Spectral gap of a quantum graph with eleven vertices and 17 wires

The wires are AB, AC, AI, BD, BK, CE, CF, DH, DJ, EG, EH, EI, EJ, FG, FI, GH, GJ of length 1. The Hamiltonian is −d²/dx², with ψ continuous and outgoing slopes that add up to zero at each vertex, so λ₁ = 0. Bound the gap λ₂. Which wire's length matters most?

Bounds are rounded outwards (lower ones down, upper ones up). Percentages and ratios come from the printed bounds.

Cutting BK disconnects the graph, so rearrangement compares it only with an interval of the same length 17 (Nicaise): λ₂ ≥ π²/289 ≥ 0.0341.

From above, take ψ linear on each wire, with A = 2, B = 6, C = −1, D = 2, E = −2, F = −2, G = −2, H = −1, I = −1, J = −1, K = 9.

wire | ℓ | ∫ψ′² | ∫ψ | ∫ψ²
AB | 1 | 16 | 4 | 52/3
AC | 1 | 9 | 1/2 | 1
AI | 1 | 9 | 1/2 | 1
BD | 1 | 16 | 4 | 52/3
BK | 1 | 9 | 15/2 | 57
CE | 1 | 1 | −3/2 | 7/3
CF | 1 | 1 | −3/2 | 7/3
DH | 1 | 9 | 1/2 | 1
DJ | 1 | 9 | 1/2 | 1
EG | 1 | 0 | −2 | 4
EH | 1 | 1 | −3/2 | 7/3
EI | 1 | 1 | −3/2 | 7/3
EJ | 1 | 1 | −3/2 | 7/3
FG | 1 | 0 | −2 | 4
FI | 1 | 1 | −3/2 | 7/3
GH | 1 | 1 | −3/2 | 7/3
GJ | 1 | 1 | −3/2 | 7/3
all | 17 | 85 | 3/2 | 367/3

With its mean removed, λ₂ ≤ 85/(367/3 − (3/2)²/17) = 17340/24929 ≤ 0.6956.

On all such functions, ∫ψ′² − 0.69∫ψ² has the diagonal (2.31, 2.31, 2.31, 2.31, 3.85, 2.31, 3.08, 2.31, 2.31, 2.31, 0.77) and the off-diagonals −1.115 for ℓ = 1. Of its pivots 2.31, 1.77, 1.61, 1.54, 3.04, 1.29, 1.12, −3.36, 5.93, 1.68, 0.0034, one is negative, so these functions' gap exceeds 0.69. The rest of a general ψ vanishes at the vertices, adds its energy without a cross term, and costs at least π². By Cauchy–Schwarz, 1/λ₂ ≤ 1/0.69 + 1/π², so λ₂ ≥ 0.6449. Dividing the wires into equal elements, the same two arguments give:

length | nodes | lower | upper | width/upper | time
1 | 11 | 0.646 | 0.693 | 6.8% | 2 ms
1/2 | 28 | 0.653 | 0.665 | 1.8% | 4 ms
1/4 | 62 | 0.6551 | 0.6579 | 0.43% | 6 ms
1/8 | 130 | 0.65547 | 0.65616 | 0.11% | 20 ms

On a wire of length ℓ, a solution of energy k² is fixed by its end values, which allows an exact count. The number of levels below k² is Σ⌊kℓ/π⌋ plus the number of negative Gaussian pivots of the vertex matrix with diagonal Σ cot kℓ and off-diagonals −1/sin kℓ.

Here every kℓ is below π, so only the pivots count.

k | pivots, A to K | count
0.80969 | 2.86, 2.19, 1.99, 1.90, 3.76, 1.58, 1.37, −4.31, 7.27, 2.06, 1.2×10⁻⁶ | 1
0.8097 | 2.86, 2.19, 1.99, 1.90, 3.76, 1.58, 1.37, −4.31, 7.27, 2.06, −3.5×10⁻⁵ | 2

The count alone gives 0.655597 ≤ λ₂ ≤ 0.655615, and its lower bound is 19 times the first one.

Shortening a wire cannot lower λ₂. Here each in turn loses a length of 1/2.

wire | trial ψ at its vertices | new λ₂ ≥ | new λ₂ ≤ | change of midpoint
AB | 2, 6 | 0.77251 | 0.77252 | +18%
BD | 6, 2 | 0.78271 | 0.78273 | +19%
AC | 2, −1 | 0.69600 | 0.69602 | +6.2%
AI | 2, −1 | 0.69600 | 0.69602 | +6.2%
BK | 6, 9 | 0.84065 | 0.84066 | +28%
DH | 2, −1 | 0.69565 | 0.69566 | +6.1%
DJ | 2, −1 | 0.69565 | 0.69566 | +6.1%
CE | −1, −2 | 0.66548 | 0.66549 | +1.5%
CF | −1, −2 | 0.66632 | 0.66633 | +1.6%
EH | −2, −1 | 0.66495 | 0.66496 | +1.4%
EI | −2, −1 | 0.66548 | 0.66549 | +1.5%
EJ | −2, −1 | 0.66495 | 0.66496 | +1.4%
FI | −2, −1 | 0.66632 | 0.66633 | +1.6%
GH | −2, −1 | 0.66994 | 0.66995 | +2.2%
GJ | −2, −1 | 0.66994 | 0.66995 | +2.2%
EG | −2, −2 | 0.66814 | 0.66815 | +1.9%
FG | −2, −2 | 0.66862 | 0.66863 | +2.0%

Among these, the largest rise is 28%, for BK.